The spinless Salpeter equation for two quarks of mass 1.6 GeV in a Martin-type power law

In the continuum in three dimensions (ħ = c = 1, r in GeV⁻¹), H = 2√(p² + 2.56) + V(r), with V = 7r^(1/10) − 8. Bound the lowest level E for ℓ = 0, 1 and 2. Gaps are relative to the kinetic energy, without the rest mass.

Bounds are rounded outwards (lower ones down, upper ones up). Gaps and other percentages come from the printed numbers.

Two local substitutes for the root give lower bounds. One is Herbst's inequality, which in the sector ℓ is |p| ≥ C/r with C = 2Γ(ℓ/2 + 1)²/Γ(ℓ/2 + ½)². It's applied after √(p² + 2.56) ≥ s|p| + 1.6√(1 − s²) for any s in [0, 1]. The other uses that the square root is operator monotone: for any φ(r), 2.56 + p² ≥ M = 2.56 + φ′ + (2ℓ + 2)φ/r − φ², so H ≥ V + 2√M if M ≥ 0. From above, the root lies below each tangent (2.56 + p² + μ²)/(2μ), which gives a Schrödinger operator, and Ritz's method can take it exactly in momentum space. All bounds are proved in interval arithmetic. Brackets show the gap to the best bound on the other side.

For ℓ = 0, where the kinetic energy is about 0.400 (uncertified):
- With C = 2/π and s = 0.44, V + 0.88C/r ≥ −0.4544, with its minimum at r ≈ 0.82, and the mass adds about 2.8736, so E ≥ 2.419 (113%).
- φ = 0.8r/(0.05 + r) gives M = 2.56 + 2.4/(0.05 + r) − 0.8r/(0.05 + r)² − 0.64r²/(0.05 + r)² and E ≥ 2.748 (31%), tightest at r ≈ 1.2.
- The best φ solves a Klein–Gordon problem: a validated node count shows 2.56 + p² ≥ max(2.8677 − V, 0)²/4, so E ≥ 2.8677 (0.65%).
- The nonrelativistic tangent μ = 1.6 adds 3.2 to the level of p²/1.6 + V, at most −0.28993, so E ≤ 2.9101 (11%).
- The tangent μ = 1.79 adds about 3.22017 to the level of p²/1.79 + V, at most −0.33102, so E ≤ 2.8892 (5.4%).
- The radial function e^(−0.87r) has ⟨V⟩ ≈ −0.72278 and ⟨p²⟩ = 0.7569, so Jensen's inequality would put its kinetic term below 3.64248. Its momentum density, ∝ p²/(p² + 0.7569)⁴, gives about 3.60436, so E ≤ 2.8816 (3.5%).
- Polynomials of 4, 6 and 8 terms times e^(−2r) give E ≤ 2.871552, 2.870310 and 2.870306 (1 s).
So 2.8677 ≤ E ≤ 2.870306, a gap of 0.65%. The last Ritz step gained 0.15% of that.

For ℓ = 1, where the kinetic energy is about 0.419 (uncertified):
- With C = π/2 and s = 0.46, V + 0.92C/r ≥ 0.2245, with its minimum at r ≈ 1.9, and the mass adds about 2.8413, so E ≥ 3.065 (61%).
- φ = 0.9r/(0.1 + r) gives M = 2.56 + 4.5/(0.1 + r) − 0.9r/(0.1 + r)² − 0.81r²/(0.1 + r)² and E ≥ 3.254 (16%), tightest at r ≈ 2.6.
- φ = 1.2r/(0.1 + r) − 1.006r/(1 + r²) gives M = 2.56 + 6/(0.1 + r) − 5.03/(1 + r²) − 1.2r/(0.1 + r)² − 1.44r²/(0.1 + r)² + 2.4144r²/((0.1 + r)(1 + r²)) + 0.999964r²/(1 + r²)² and E ≥ 3.3110 (2.2%), tightest at r ≈ 1.2 and 3.2.
- The best φ gives E ≥ 3.31931 (0.22%).
- The nonrelativistic tangent μ = 1.6 adds 3.2 to the level of p²/1.6 + V, at most 0.155905, so E ≤ 3.35591 (8.7%).
- The tangent μ = 1.81 adds about 3.224365 to the level of p²/1.81 + V, at most 0.108150, so E ≤ 3.33252 (3.2%).
- The radial function r e^(−0.87r) has ⟨V⟩ ≈ −0.292206 and ⟨p²⟩ = 0.7569, so Jensen's inequality would put its kinetic term below 3.642472. Its momentum density, ∝ p⁴/(p² + 0.7569)⁶, gives about 3.620785, so E ≤ 3.32858 (2.2%).
- Polynomials of 4, 6 and 8 terms times r e^(−1.2r) give E ≤ 3.3202327, 3.3202303 and 3.3202302 (1.3 s).
So 3.31931 ≤ E ≤ 3.3202302, a gap of 0.22%. The last Ritz step gained under 0.1% of that.

For ℓ = 2, where the kinetic energy is about 0.432 (uncertified):
- With C = 8/π and s = 0.47, V + 0.94C/r ≥ 0.6106, with its minimum at r ≈ 3.1, and the mass adds about 2.8245, so E ≥ 3.435 (41%).
- φ = 0.9r/(0.2 + r) gives M = 2.56 + 6.3/(0.2 + r) − 0.9r/(0.2 + r)² − 0.81r²/(0.2 + r)² and E ≥ 3.571 (9.9%), tightest at r ≈ 3.6.
- φ = 1.33r/(0.2 + r) − 1.98r/(4 + r²) gives M = 2.56 + 9.31/(0.2 + r) − 1.33r/(0.2 + r)² − 1.7689r²/(0.2 + r)² − 13.86/(4 + r²) + 5.2668r²/((0.2 + r)(4 + r²)) + 0.0396r²/(4 + r²)² and E ≥ 3.6076 (1.4%), tightest at r ≈ 2.8 and 5.2.
- The best φ gives E ≥ 3.61333 (0.11%).
- The nonrelativistic tangent μ = 1.6 adds 3.2 to the level of p²/1.6 + V, at most 0.448171, so E ≤ 3.64818 (8.1%).
- The tangent μ = 1.81 adds about 3.224365 to the level of p²/1.81 + V, at most 0.398704, so E ≤ 3.62307 (2.3%).
- The radial function r² e^(−0.88r) has ⟨V⟩ ≈ −0.016148 and ⟨p²⟩ = 0.7744, so Jensen's inequality would put its kinetic term below 3.652068. Its momentum density, ∝ p⁶/(p² + 0.7744)⁸, gives about 3.636516, so E ≤ 3.62037 (1.6%).
- Polynomials of 4, 6 and 8 terms times r² e^(−1.2r) give E ≤ 3.6138173, 3.6138139 and 3.6138139 (1.1 s).
So 3.61333 ≤ E ≤ 3.6138139, a gap of 0.11%. The last Ritz step gained under 0.1% of that.

The step from ℓ = 0 to ℓ = 1 is therefore between 0.4490 and 0.4526 GeV.